Sturmian bounds for H₆⁵⁺ as a piece of the simple cubic lattice

Nuclei 1–6, each of charge 1, are fixed at (0,0,1), (0,1,1), (1,0,1), (1,1,0), (1,1,1) and (2,1,1), in units of 1.5. An electron in ℝ³, at distances r₁, …, r₆ from them, has H = −½Δ − 1/r₁ − … − 1/r₆ in atomic units. We enclose its ground energy E.

Bounds are rounded outwards (lower ones down, upper ones up), and the ratios Mv/v up for E's lower bound and down for its upper one. Gaps and percentages of −E come from the printed bounds.

The point group is C₁, and no two sites are equivalent. The table gives the distances Rᵢⱼ, the potential of the other charges Zⱼ, and ⟨H⟩ (rounded up) in each nucleus's own 1s orbital. Distances, overlaps and matrices are shown rounded, but used unrounded.
site | to 1 | to 2 | to 3 | to 4 | to 5 | to 6 | Σ Zⱼ/Rᵢⱼ | 1s energy
1 | 0 | 1.5 | 1.5 | 2.60 | 2.12 | 3.35 | 2.49 | −2.79
2 | 1.5 | 0 | 2.12 | 2.12 | 1.5 | 3 | 2.61 | −2.89
3 | 1.5 | 2.12 | 0 | 2.12 | 1.5 | 2.12 | 2.75 | −3.01
4 | 2.60 | 2.12 | 2.12 | 0 | 1.5 | 2.12 | 2.47 | −2.81
5 | 2.12 | 1.5 | 1.5 | 1.5 | 0 | 1.5 | 3.14 | −3.28
6 | 3.35 | 3 | 2.12 | 2.12 | 1.5 | 0 | 2.24 | −2.61
Site 5 gives E ≤ −3.28, and merging all 6 units of charge gives E ≥ −18.

In the inner product of −½Δ + k²/2, k/rᵢ = Σₙ Pᵢₙ/n, where Pᵢₙ projects on the n² Sturmians of shell n about site i (hydrogen orbitals, all with exponent k). So H ≥ −k²/2 exactly when K = Σ ZᵢPᵢₙ/n is at most k (Birman–Schwinger). Past shell N, replacing 1/n by 1/(N+1) raises K and gives a lower bound on E, while replacing it by 0 gives an upper bound. As Σₙ Pᵢₙ = 1, either leaves a finite matrix.

For N = 1, K ≤ 3 + ½Σ ZᵢPᵢ₁, and that sum's nonzero eigenvalues are those of Mᵢⱼ = S(Rᵢⱼ)Zⱼ, with the overlap S(R) = (1+kR)e^(−kR). For a positive v, the top one lies between the least and greatest (Mv)ᵢ/vᵢ (Collatz–Wielandt). At k = 3.6, S(1.5) = 0.029, S(2.12) = 0.0042, S(2.60) = 0.00090 and the rest are under 0.0005. Here are M and a v:
M | 1 | 2 | 3 | 4 | 5 | 6 | v | Mv/v
1 | 1 | 0.029 | 0.029 | 0.001 | 0.004 | <0.001 | 1 | 1.063
2 | 0.029 | 1 | 0.004 | 0.004 | 0.029 | <0.001 | 1 | 1.067
3 | 0.029 | 0.004 | 1 | 0.004 | 0.029 | 0.004 | 1 | 1.071
4 | 0.001 | 0.004 | 0.004 | 1 | 0.029 | 0.004 | 1 | 1.043
5 | 0.004 | 0.029 | 0.029 | 0.029 | 1 | 0.029 | 1 | 1.120
6 | <0.001 | <0.001 | 0.004 | 0.004 | 0.029 | 1 | 1 | 1.038
So K ≤ 3 + 1.120/2 ≤ 3.6, and E ≥ −6.48.
For the upper bound, K ≥ Σ ZᵢPᵢ₁. At k = 1.75, S(1.5) = 0.263, S(2.12) = 0.115, S(2.60) = 0.059, S(3) = 0.033 and S(3.35) = 0.019. Here are M and a v:
M | 1 | 2 | 3 | 4 | 5 | 6 | v | Mv/v
1 | 1 | 0.263 | 0.263 | 0.059 | 0.115 | 0.019 | 4 | 1.902
2 | 0.263 | 1 | 0.115 | 0.115 | 0.263 | 0.033 | 5 | 1.752
3 | 0.263 | 0.115 | 1 | 0.115 | 0.263 | 0.115 | 5 | 1.801
4 | 0.059 | 0.115 | 0.115 | 1 | 0.263 | 0.115 | 4 | 1.826
5 | 0.115 | 0.263 | 0.263 | 0.263 | 1 | 0.263 | 6 | 1.820
6 | 0.019 | 0.033 | 0.115 | 0.115 | 0.263 | 1 | 3 | 1.950
So K reaches 1.752 ≥ 1.75, and E ≤ −1.53125.

More shells, with k tuned, give these bounds in interval arithmetic.
N | functions | tail 6/(N+1) | lower | upper | gap/(−E) | time
1 | 6 | 3 | −6.27 | −1.59 | 127% | 50 ms
2 | 30 | 2 | −4.16 | −2.53 | 44% | 40 ms
3 | 84 | 3/2 | −3.79 | −3.25 | 15% | 60 ms
4 | 180 | 6/5 | −3.73 | −3.59 | 3.8% | 90 ms
6 | 546 | 6/7 | −3.706 | −3.679 | 0.73% | 0.3 s
8 | 1224 | 2/3 | −3.701 | −3.688 | 0.35% | 1.8 s
9 | 1710 | 3/5 | −3.6989 | −3.6903 | 0.23% | 3.4 s
From N = 6 to 9 the gap falls like N^−2.8. The upper bound passes site 5's −3.28 by N = 4. An uncertified Ritz calculation in 294 Gaussians gives −3.6958.

A cut only misprices the weight beyond it. Here, uncertified, are the N = 9 trial state's weights ⟨Pᵢₙ⟩ in percent, the Gaussians' ⟨1/rᵢ⟩ = −∂E/∂Zᵢ, and the same derivative of the N = 2 lower bound.
site | n=1 | 2 | 3 | 4 | 5 | n>5 | ⟨1/rᵢ⟩ | at N=2
1 | 7.8 | 21.3 | 33.8 | 25.0 | 8.0 | 4.1 | 0.640 | 0.985
2 | 12.5 | 28.7 | 35.8 | 18.1 | 2.8 | 2.1 | 0.741 | 1.05
3 | 18.2 | 34.1 | 33.4 | 11.5 | 0.9 | 1.9 | 0.835 | 1.11
4 | 9.1 | 25.3 | 38.5 | 21.8 | 2.7 | 2.6 | 0.686 | 0.936
5 | 39.5 | 39.5 | 16.6 | 2.6 | 0.9 | 0.9 | 1.11 | 1.39
6 | 4.0 | 15.2 | 32.8 | 31.2 | 11.7 | 5.1 | 0.560 | 0.859
So ⟨−½Δ⟩ ≈ −3.696 + 0.640 + 0.741 + 0.835 + 0.686 + 1.11 + 0.560 ≈ 0.88. Cutting only some sites from 6 shells to 2 drops the lower bound from −3.706 to −3.810 for {6} (2.8% of −E), −3.787 for {1} (2.2%), −3.761 for {4} (1.5%), −3.754 for {2} (1.3%), −3.737 for {3} (0.84%) and −3.718 for {5} (0.33%).

Changing the charge of {3}, at N = 6:
charge | E
0.25 | [−3.156, −3.131]
0.5 | [−3.326, −3.301]
0.75 | [−3.507, −3.482]
1 | [−3.706, −3.679]
1.25 | [−3.932, −3.899]
1.5 | [−4.202, −4.152]
E is concave in it, with slope −⟨1/r₃⟩. So the chords from 1 to 0.5 and 1.25 prove 0.70 ≤ ⟨1/r₃⟩ ≤ 1.02.